CH⁶⁺ at a bond length of 1: bounding the electron's mean position along the axis from both sides by a moment bootstrap

An electron moves around two fixed nuclei on the z axis: A, of charge 6, at z = −0.5, and B, of charge 1, at z = 0.5. Its distances are a from A and b from B. E is the ground-state energy. In atomic units, without the constant Coulomb energy between A and B,
  H = −∇²/2 + V, with V = −6/a − 1/b.
Take it as known from a trial state that E ≤ −19.0019. The trial state's other means are not bounds, however. The task is to bound the electron's mean position along the axis in the exact state, without a basis set.

The configurations are |a − b| ≤ 1 ≤ a + b. Let c = (a² + b² − 1)/(2ab), the cosine of the angle between the directions to A and B. The lowest state is unique and has no nodes, so it is a function of a and b. With Δ = ∇²,
  |∇a|² = 1, |∇b|² = 1, ∇a·∇b = c, Δa = 2/a, Δb = 2/b.
The quantity to bound is the mean of O = a²/2 − b²/2. In the trial state, which comes from a large variational calculation, this mean is about −0.496 (computed).

Let ψ be the lowest state, ⟨X⟩ the mean of X with weight |ψ|², and g = ∇ ln ψ. For any function f, ⟨f(H − E)⟩ = 0, which after integrating by parts reads
  ⟨f|g|²/2 + f(V − E) − Δf/4⟩ = 0.
For any vector field Y, integrating by parts gives
  ⟨Y·g + div Y/2⟩ = 0,
where div(h∇v) = ∇h·∇v + hΔv. Here Y and ∇f must stay bounded near the charges, have no jumps, and grow at most like a power, so that no boundary term is left. The bootstrap keeps a few of these identities, forgets that they come from a wave function, and allows any probability distribution of the configuration and of g that satisfies them. The bound is the most extreme mean of any allowed distribution. An identity that this distribution already satisfies can't improve it alone. One that it violates may not either, if other distributions tie with it. To prove a bound, add the identities with multipliers, so that f and Y become sums. Completing the square in g gives
  ⟨f(V − E) − Δf/4 + div Y/2 − |Y|²/(2f)⟩ ≤ 0, provided that f ≥ 0.
As f ≥ 0, this stays true with E raised to −19.0019. Call the function in these brackets U. Then if O + U ≥ C everywhere, ⟨O⟩ ≥ C, and if O − U ≤ C everywhere, ⟨O⟩ ≤ C. “Proved” means that this was verified rigorously for all configurations by Bernstein subdivision. Proved bounds are rounded outwards. Limits are for ε → 0⁺, and a vanishing probability can still add to a mean that is large there. The distributions are rounded, so they meet even the kept identities only to within about 3% of their terms.

Each round scans a list of 26 simple identities (27 for the upper bound) for single additions, taking each f with its matching Y. It also looks for groups, by adding all the identities up to some degree and, if they gain, dropping the least useful in turn. It sets aside additions that gain too little, are numerically doubtful, or would bring more than 6 new identities or 14 in all. Of the rest it keeps the one with the largest estimate of ln(old gap/new gap)/(n + 1), even if another has a better bound. Here n is the number of identities added, and the gap is to the trial state's mean of O. Any other additions shown are picked afterwards, and only if their bounds are worse and don't nearly tie. The tests on the distributions also come afterwards, and play no part in the choice.

First the lower bound. Start with (1), (2) and (3):
  (1) f = 1: ⟨|g|²⟩/2 − 6⟨1/a⟩ − ⟨1/b⟩ − E = 0.
  (2) Y = ∇a: ⟨∇a·g⟩ + ⟨1/a⟩ = 0.
  (3) Y = ∇b: ⟨∇b·g⟩ + ⟨1/b⟩ = 0.
No bound is found with these alone, so the search first adds (4), (5) and (6):
  (4) f = b²: ⟨b²|g|²⟩/2 − 3/2 − 6⟨b²/a⟩ − ⟨b⟩ − E⟨b²⟩ = 0.
  (5) Y = b²∇a: ⟨b²∇a·g⟩ + ⟨b²/a⟩ + ⟨bc⟩ = 0.
  (6) Y = b²∇b: ⟨b²∇b·g⟩ + 2⟨b⟩ = 0.
With f = 0.0056 + 0.052b² and Y = (0.1 + 0.25b²)∇a + (0.009 + 0.007b²)∇b, ⟨O⟩ ≥ −0.534 is proved.
The allowed distribution with the smallest ⟨O⟩ is about this one (computed), which no wave function has:
  probability 0.66 at a = 0.148, b = 0.949 (on the side of A), with g = −6.2∇a − 0.29∇b
  probability 0.34 at a = 0.213, b = 1.213 (on the axis, on the side of A), with g = −5.7∇a − 0.24∇b
  probability 0.055ε at a = 1 + ε, b = ε (at B), with g = −17.9∇a − 1.6∇b

Round 1. Some of the candidate identities, tested on this distribution with E = −19.0019:
  (7) Y = ab∇a: ⟨ab∇a·g⟩ + 3⟨b⟩/2 + ⟨ac⟩/2 = 0.
    Here the left side is −1.09 + 1.56 + 0.02 ≈ 0.49.
  (8) Y = b∇a: ⟨b∇a·g⟩ + ⟨b/a⟩ + ⟨c⟩/2 = 0.
    Here the left side is −6.28 + 6.17 + 0.08 ≈ −0.03.
  (9) Y = a∇a: ⟨a∇a·g⟩ + 3/2 = 0.
    Here the left side is −1.03 + 1.50 ≈ 0.47.
  (10) Y = b∇b: ⟨b∇b·g⟩ + 3/2 = 0.
    Here the left side is −1.56 + 1.50 ≈ −0.06.
Adding identities to those kept so far would give (computed):
  (7): ⟨O⟩ ≥ −0.511
  (8): ⟨O⟩ ≥ −0.531
  (9): ⟨O⟩ ≥ −0.518
  (10): no gain (meaning under about 1% of what is left to gain)
Keep (7). With f = 0.00866 + 0.053b² and Y = (0.13 + 0.05ab + 0.24b²)∇a + (0.0099 + 0.006b²)∇b, ⟨O⟩ ≥ −0.5116 is proved.
The allowed distribution with the smallest ⟨O⟩ is about this one (computed), which no wave function has:
  probability 0.75 at a = 0.23, b = 0.945 (on the side of A), with g = −6.34∇a − 0.27∇b
  probability 0.25 at a = 0.29, b = 1.29 (on the axis, on the side of A), with g = −5.66∇a − 0.21∇b
  probability 2.1ε at a = ε, b = 1 + ε (at A), with g = −6∇a − 0.26∇b
  probability 0.076ε at a = 1 + ε, b = ε (at B), with g = −15∇a − 1.1∇b

Round 2. Some of the candidate identities, tested on this distribution with E = −19.0019:
  (11) Y = a∇b: ⟨a∇b·g⟩ + ⟨a/b⟩ + ⟨c⟩/2 = 0.
    Here the left side is −0.336 + 0.315 + 0.078 ≈ 0.057.
  (9) as above.
    Here the left side is −1.51 + 1.50 ≈ −0.01.
  (12) Y = ab∇b: ⟨ab∇b·g⟩ + 3⟨a⟩/2 + ⟨bc⟩/2 = 0.
    Here the left side is −0.464 + 0.368 + 0.117 ≈ 0.021.
  (13) f = b: ⟨b|g|²⟩/2 − ⟨1/b⟩/2 − 1 − 6⟨b/a⟩ − E⟨b⟩ = 0.
    Here the left side is 19.7 − 0.5 − 1.0 − 37.8 + 19.6 ≈ 0.0.
  (8) as above.
    Here the left side is −6.36 + 6.29 + 0.08 ≈ 0.01.
  (10) as above.
    Here the left side is −1.53 + 1.50 ≈ −0.03.
Adding identities to those kept so far would give (computed):
  (11): ⟨O⟩ ≥ −0.5081
  (9): ⟨O⟩ ≥ −0.5109
  (12): ⟨O⟩ ≥ −0.5107
  (8), (10) and (13): ⟨O⟩ ≥ −0.5101
Keep (11). With f = 0.0646 + 0.0554b² and Y = (0.49 + 0.05ab + 0.23b²)∇a + (0.0028 + 0.064a + 0.007b²)∇b, ⟨O⟩ ≥ −0.5085 is proved.
The allowed distribution with the smallest ⟨O⟩ is about this one (computed), which no wave function has:
  probability 0.627 at a = 0.264, b = 0.999 (on the side of A), with g = −6.11∇a − 0.22∇b
  probability 0.22 at a = 0.26, b = 1.26 (on the axis, on the side of A), with g = −5.71∇a − 0.2∇b
  probability 0.15 at a = 0.165, b = 0.835 (between A and B, on the side of A), with g = −6.37∇a − 0.18∇b
  probability 0.003 at a = 1.05, b = 0.05 (on the axis, on the side of B), with g = −7.62∇a − 1.1∇b
  probability 2ε at a = ε, b = 1 + ε (at A), with g = −6∇a − 0.082∇b

Round 3. Some of the candidate identities, tested on this distribution with E = −19.0019:
  (14) f = a²b: ⟨a²b|g|²⟩/2 − ⟨a²/b⟩/2 − 3⟨b⟩/2 − ⟨a²⟩ − 6⟨ab⟩ − ⟨ac⟩ − E⟨a²b⟩ = 0.
    Here the left side is 1.22 − 0.06 − 1.54 − 0.07 − 1.55 − 0.06 + 1.25 ≈ −0.81.
  (15) Y = a²b∇b: ⟨a²b∇b·g⟩ + 3⟨a²⟩/2 + ⟨abc⟩ = 0.
    Here the left side is −0.135 + 0.099 + 0.073 ≈ 0.037.
  (16) Y = a²b∇a: ⟨a²b∇a·g⟩ + 2⟨ab⟩ + ⟨a²c⟩/2 = 0.
    Here the left side is −0.401 + 0.517 + 0.010 ≈ 0.126.
  (17) f = a: ⟨a|g|²⟩/2 − ⟨1/a⟩/2 − 6 − ⟨a/b⟩ − E⟨a⟩ = 0.
    Here the left side is 4.72 − 3.07 − 6.00 − 0.30 + 4.76 ≈ 0.11.
  (9) as above.
    Here the left side is −1.53 + 1.50 ≈ −0.03.
  (8) as above.
    Here the left side is −6.26 + 6.20 + 0.08 ≈ 0.02.
  (13) as above.
    Here the left side is 19.1 − 0.5 − 1.0 − 37.2 + 19.6 ≈ 0.0.
  (10) as above.
    Here the left side is −1.49 + 1.50 ≈ 0.01.
Adding identities to those kept so far would give (computed):
  (9) and (17): ⟨O⟩ ≥ −0.5061
  (8): no gain
  (8), (10) and (13): ⟨O⟩ ≥ −0.5075
  (14), (15) and (16): ⟨O⟩ ≥ −0.5044
Keep (14), (15) and (16). Leaving one of them out would give, for example (computed):
  (14) and (15) alone: no gain
  (14) and (16) alone: no gain
With f = 0.03665 + 0.0533b² and Y = (0.3 + 0.037ab + 0.24b² + 0.065a²b)∇a + (0.00704 + 0.03a + 0.007b² − 0.065a²b)∇b, ⟨O⟩ ≥ −0.5047 is proved.

Round 4. Some of the candidate identities:
  (18) Y = a²∇b: ⟨a²∇b·g⟩ + ⟨a²/b⟩ + ⟨ac⟩ = 0.
  (19) Y = a²∇a: ⟨a²∇a·g⟩ + 2⟨a⟩ = 0.
Adding identities to those kept so far would give (computed):
  (8): ⟨O⟩ ≥ −0.5037
  (8), (10) and (13): ⟨O⟩ ≥ −0.5028
  (12): no gain
  (18): ⟨O⟩ ≥ −0.5006
  (19): ⟨O⟩ ≥ −0.5034
Keep (18). With f = 0.10785 + 0.0493b² + 0.005a²b and Y = (0.713 + 0.0376ab + 0.23b² + 0.11a²b)∇a + (0.0103 + 0.0003a + 0.1a² + 0.006b² − 0.13a²b)∇b, ⟨O⟩ ≥ −0.5008 is proved.

Now the upper bound. Start with (1), (2) and (3).
No bound is found with these alone, so the search first adds (11) and (17).
With f = 0.056 + 0.058a and Y = 0.4∇a + (0.017 + 0.1a)∇b, ⟨O⟩ ≤ −0.311 is proved.
The allowed distribution with the largest ⟨O⟩ is about this one (computed), which no wave function has:
  probability 0.86 at a = 0.145, b = 0.999 (on the side of A), with g = −6.21∇a − 0.49∇b
  probability 0.14 at a = 1.27, b = 0.27 (on the axis, on the side of B), with g = −3.08∇a − 1.11∇b

Round 1. Some of the candidate identities, tested on this distribution with E = −19.0019:
  (13) as above.
    Here the left side is 17.2 − 0.7 − 1.0 − 35.7 + 17.0 ≈ −3.2.
  (8) as above.
    Here the left side is −5.52 + 5.95 + 0.10 ≈ 0.53.
  (10) as above.
    Here the left side is −0.93 + 1.50 ≈ 0.57.
  (20) f = a²: ⟨a²|g|²⟩/2 − 3/2 − ⟨a²/b⟩ − 6⟨a⟩ − E⟨a²⟩ = 0.
    Here the left side is 2.34 − 1.50 − 0.85 − 1.82 + 4.63 ≈ 2.80.
  (19) as above.
    Here the left side is −1.06 + 0.61 ≈ −0.45.
  (18) as above.
    Here the left side is −0.962 + 0.854 + 0.186 ≈ 0.078.
Adding identities to those kept so far would give (computed):
  (8), (10) and (13): ⟨O⟩ ≤ −0.343
  (18), (19) and (20): ⟨O⟩ ≤ −0.445
  (10): ⟨O⟩ ≤ −0.322
Keep (18), (19) and (20). Leaving one of them out would give, for example (computed):
  (18) and (20) alone: ⟨O⟩ ≤ −0.443
With f = 0.1835 − 0.002a + 0.025a² and Y = (1.1 − 0.2a²)∇a + (0.015 + 0.2a + 0.07a²)∇b, ⟨O⟩ ≤ −0.444 is proved.
The allowed distribution with the largest ⟨O⟩ is about this one (computed), which no wave function has:
  probability 0.952 at a = 0.236, b = 1.004 (on the side of A), with g = −5.9∇a − 0.36∇b
  probability 0.024 at a = 1.26, b = 0.26 (on the axis, on the side of B), with g = −3.55∇a − 1.71∇b
  probability 0.024 at a = 0.075, b = 0.925 (between A and B, on the side of A), with g = −5.99∇a − 0.17∇b
  probability 1.6ε at a = ε, b = 1 + ε (at A), with g = −5.99∇a − 0.082∇b

Round 2. Some of the candidate identities, tested on this distribution with E = −19.0019:
  (10) as above.
    Here the left side is −1.01 + 1.50 ≈ 0.49.
  (12) as above.
    Here the left side is −0.292 + 0.385 + 0.056 ≈ 0.149.
Adding identities to those kept so far would give (computed):
  (10): ⟨O⟩ ≤ −0.461
  (12): ⟨O⟩ ≤ −0.467
Keep (12). With f = 0.1567 − 0.001a + 0.018a² and Y = (0.94 − 0.2a²)∇a + (0.015 + 0.04a + 0.12a² + 0.15ab)∇b, ⟨O⟩ ≤ −0.465 is proved.
The allowed distribution with the largest ⟨O⟩ is about this one (computed), which no wave function has:
  probability 0.543 at a = 0.211, b = 0.98 (on the side of A), with g = −5.92∇a − 0.38∇b
  probability 0.25 at a = 0.325, b = 1.12 (on the side of A), with g = −5.81∇a − 0.6∇b
  probability 0.19 at a = 0.19, b = 0.96 (on the side of A), with g = −5.94∇a − 0.35∇b
  probability 0.009 at a = 1.7, b = 1.3 (on the side of B), with g = −1.75∇a − 3.68∇b
  probability 0.008 at a = 1.066, b = 0.066 (on the axis, on the side of B), with g = −4.05∇a − 1.2∇b
  probability 1.6ε at a = ε, b = 1 + ε (at A), with g = −6∇a − 0.096∇b

Round 3. Some of the candidate identities, tested on this distribution with E = −19.0019:
  (21) f = a³: ⟨a³|g|²⟩/2 − 3⟨a⟩ − ⟨a³/b⟩ − 6⟨a²⟩ − E⟨a³⟩ = 0.
    Here the left side is 1.01 − 0.77 − 0.20 − 0.56 + 1.31 ≈ 0.79.
  (22) Y = a³∇a: ⟨a³∇a·g⟩ + 5⟨a²⟩/2 = 0.
    Here the left side is −0.350 + 0.231 ≈ −0.119.
  (23) Y = a³∇b: ⟨a³∇b·g⟩ + ⟨a³/b⟩ + 3⟨a²c⟩/2 = 0.
    Here the left side is −0.308 + 0.195 + 0.064 ≈ −0.049.
  (5) as above.
    Here the left side is −6.11 + 5.97 + 0.13 ≈ −0.01.
  (10) as above.
    Here the left side is −1.21 + 1.50 ≈ 0.29.
  (8) as above.
    Here the left side is −6.00 + 5.95 + 0.06 ≈ 0.01.
Adding identities to those kept so far would give (computed):
  (21), (22) and (23): ⟨O⟩ ≤ −0.4809
  (5): no gain
  (10): ⟨O⟩ ≤ −0.4714
  (8): no gain
Keep (21), (22) and (23). Leaving one of them out would give, for example (computed):
  (21) and (22) alone: ⟨O⟩ ≤ −0.4754
With f = 0.39085 + 0.0426a − 0.187a² + 0.09a³ and Y = (2.37 − a² + 0.1a³)∇a + (0.0174 + 0.1a − 0.18a² + 0.17ab + 0.4a³)∇b, ⟨O⟩ ≤ −0.4801 is proved.
The allowed distribution with the largest ⟨O⟩ is about this one (computed), which no wave function has:
  probability 0.5665 at a = 0.337, b = 0.999 (on the side of A), with g = −5.83∇a − 0.27∇b
  probability 0.39 at a = 0.094, b = 1.003 (on the side of A), with g = −6∇a − 0.11∇b
  probability 0.029 at a = 0.7, b = 1.7 (on the axis, on the side of A), with g = −5.32∇a − 0.94∇b
  probability 0.014 at a = 0.4, b = 0.6 (between A and B, on the side of A), with g = −5.78∇a − 0.25∇b
  probability 0.0005 at a = 1.96, b = 2.04 (on the side of A), with g = 1.7∇a − 7.41∇b
  probability 0.039ε at a = 1 + ε, b = ε (at B), with g = −4.37∇a − ∇b

Round 4. Some of the candidate identities, tested on this distribution with E = −19.0019:
  (10) as above.
    Here the left side is −1.20 + 1.50 ≈ 0.30.
  (13) as above.
    Here the left side is 18.0 − 0.5 − 1.0 − 35.6 + 19.3 ≈ 0.2.
  (8) as above.
    Here the left side is −6.04 + 5.93 + 0.07 ≈ −0.04.
  (5) as above.
    Here the left side is −6.24 + 5.98 + 0.17 ≈ −0.09.
  (4) as above.
    Here the left side is 18.6 − 1.5 − 35.9 − 1.0 + 19.9 ≈ 0.1.
Adding identities to those kept so far would give (computed):
  (10): ⟨O⟩ ≤ −0.4841
  (8), (10) and (13): ⟨O⟩ ≤ −0.4875
  (8): ⟨O⟩ ≤ −0.4811
  (4) and (5): ⟨O⟩ ≤ −0.4900
Keep (4) and (5). Leaving one of them out would give, for example (computed):
  (5) alone: ⟨O⟩ ≤ −0.4823
  (4) alone: ⟨O⟩ ≤ −0.4812
With f = 0.24361 + 0.01406a − 0.0255a² − 0.04b² + 0.03a³ and Y = (1.3893 − 0.14a² − 0.16b² − 0.02a³)∇a + (0.00317 + 0.103a − 0.044a² − 0.056ab + 0.2a³)∇b, ⟨O⟩ ≤ −0.4896 is proved.

Together, −0.5008 ≤ ⟨O⟩ ≤ −0.4896.